One electron on the bare nuclei of C₂HNO (SMILES C#CN=O)

The 5 nuclei of C₂HNO are fixed by this idealized Z-matrix, in bohr and degrees:
C1
C2 C1 2.25
N3 C2 2.75 C1 180
O4 N3 2.35 C2 111
H5 C1 2 C2 180
One nonrelativistic electron in ℝ³ has H = −½Δ − Σ Zᵢ/rᵢ in atomic units. We enclose the deepest levels of this ion, C₂HNO²⁷⁺.

Bounds are rounded outwards (lower ones down, upper ones up). Percentages come from the printed numbers.

Near a nucleus Z, the other 4 attract by Φ + U₁ + U₂ + …, where the multipole Uₗ has the angular mean square (Mₗrˡ)²/(2l+1), so M₁ is the field. Its 1s level should be near e = −Z²/2 − Φ. Distances are shown rounded, but all sums use them unrounded.
C1: Φ = 6/2.25 + 7/5 + 8/6.24 + 1/2 ≈ 5.849, so e ≈ −23.849. The fields, 1.2 from C2, 0.28 from N3, 0.25 from H5 and 0.21 from O4, combine to M₁ = 1.41; M₂ = 0.735 and M₃ = 0.186.
C2: Φ = 6/2.25 + 7/2.75 + 8/4.21 + 1/4.25 ≈ 7.348, so e ≈ −25.348. The fields, 1.2 from C1, 0.93 from N3, 0.45 from O4 and 0.055 from H5, combine to M₁ = 0.246; M₂ = 0.944 and M₃ = 0.111.
N3: Φ = 6/5 + 6/2.75 + 8/2.35 + 1/7 ≈ 6.929, so e ≈ −31.429. The fields, 1.4 from O4, 0.79 from C2, 0.24 from C1 and 0.020 from H5, combine to M₁ = 1.45; M₂ = 0.605 and M₃ = 0.328.
O4: Φ = 6/6.24 + 6/4.21 + 7/2.35 + 1/8.14 ≈ 5.488, so e ≈ −37.488. The fields, 1.3 from N3, 0.34 from C2, 0.15 from C1 and 0.015 from H5, combine to M₁ = 1.68; M₂ = 0.587 and M₃ = 0.231.

Cutting space into disjoint balls and their exterior, with Neumann conditions, lowers every level. For a nucleus alone in a ball of radius d, the slopes of hydrogen's regular s and p solutions at Zd give floors, in units of Z²: O (d = 1.1) has its first two levels above −0.501×64 and −0.151×64; N (d = 0.8) has its first two levels above −0.503×49 and −0.181×49; C (d = 0.9) has its first two levels above −0.504×36 and −0.183×36; H (d = 0.6) has no level under −2.557. In N3's ball the others attract by at most Σ Z/(distance − 0.8) ≈ 6/4.2 + 6/1.95 + 8/1.55 + 1/6.2, which rounds up to 9.9. The exterior's potential is harmonic, so it is lowest on some ball's surface. For each ball, here are that attraction, the floors under its first two levels, and the floor under the potential on its surface.
ball | others | first | second | surface
C1 | 8.6 | −26.8 | −15.2 | −15.3
C2 | 11.0 | −29.2 | −17.6 | −17.7
N3 | 9.9 | −34.6 | −18.8 | −18.7
O4 | 8.9 | −41.0 | −18.6 | −16.2
H5 | 8.1 | −10.7 | – | −9.8
So at most 4 levels lie under ρ = −18.8, set by N3's second level, and the ground energy is at least −41, against −392 for the united atom.

With that count, Temple's lower bound lies about σ²/(−18.8 − e) under the energy of a trial function with variance σ². A plain 1s has σ² ≈ M₁²/Z² + 9M₂²/2Z⁴ + 45M₃²/Z⁶. The factor 1 + Σ Uₗ(1/(lZ²) + r/((l+1)Z)), over l ≤ L, cancels those multipoles and gains about 9M₁²/4Z⁴ + 15M₂²/2Z⁶ + 525M₃²/8Z⁸.
C1: σ² ≈ 1.41²/36 + 0.735²/288 + 0.186²/1037 ≈ 0.057, and with every remainder bounded it is at most 0.058, costing 0.058/5.05 = 0.011. Polarizing gains 0.0035 + 8.7×10⁻⁵ + 1.4×10⁻⁶, and leaves σ² ≤ 0.0028, 0.00025, 0.00018 for L = 1, 2, 3.
C2: σ² ≈ 0.246²/36 + 0.944²/288 + 0.111²/1037 ≈ 0.0048, and with every remainder bounded it is at most 0.0050, costing 0.0050/6.55 = 0.00076. Polarizing gains 0.00011 + 0.00014 + 4.8×10⁻⁷, and leaves σ² ≤ 0.0033, 4.4×10⁻⁵, 3.0×10⁻⁵ for L = 1, 2, 3.
N3: σ² ≈ 1.45²/49 + 0.605²/534 + 0.328²/2614 ≈ 0.044, and with every remainder bounded it is at most 0.045, costing 0.045/12.6 = 0.0036. Polarizing gains 0.0020 + 2.3×10⁻⁵ + 1.2×10⁻⁶, and leaves σ² ≤ 0.00082, 9.2×10⁻⁵, 3.8×10⁻⁵ for L = 1, 2, 3.
O4: σ² ≈ 1.68²/64 + 0.587²/910 + 0.231²/5825 ≈ 0.044, and with every remainder bounded it is at most 0.045, costing 0.045/18.7 = 0.0024. Polarizing gains 0.0016 + 9.9×10⁻⁶ + 2.1×10⁻⁷, and leaves σ² ≤ 0.00052, 3.4×10⁻⁵, 2.1×10⁻⁵ for L = 1, 2, 3.

Lehmann's method treats the 4 functions together: if (H−λ)(H−ρ) is negative on the span of m of them, m levels lie between λ and ρ. Terms between sites are bounded by Cauchy–Schwarz. This and Ritz's upper bounds take 0.4 s of interval arithmetic. The table has each level's enclosure without polarization, its widths before rounding as L grows, and the best enclosure.
level | near | L=0 | widths at L=1, 2, 3 | best | width/Φ
1 | O4 | [−37.4909, −37.4884] | 3×10⁻⁵, 2×10⁻⁶, 1×10⁻⁶ | [−37.4900173, −37.4900163] | 2×10⁻⁵%
2 | N3 | [−31.4325, −31.4289] | 6×10⁻⁵, 7×10⁻⁶, 3×10⁻⁶ | [−31.430943, −31.430939] | 6×10⁻⁵%
3 | C2 | [−25.34880, −25.34803] | 0.0005, 9×10⁻⁶, 7×10⁻⁶ | [−25.348295, −25.348287] | 0.0001%
4 | C1 | [−23.861, −23.848] | 0.0005, 6×10⁻⁵, 4×10⁻⁵ | [−23.85223, −23.85218] | 0.0009%

The C levels spread over at least 1.49, from C2 up to C1. To more digits C1's e is in [−23.8486102, −23.8486101], so level 4 lies between 0.00356 and 0.00362 below it. The balls' −41 was 9.4% too low.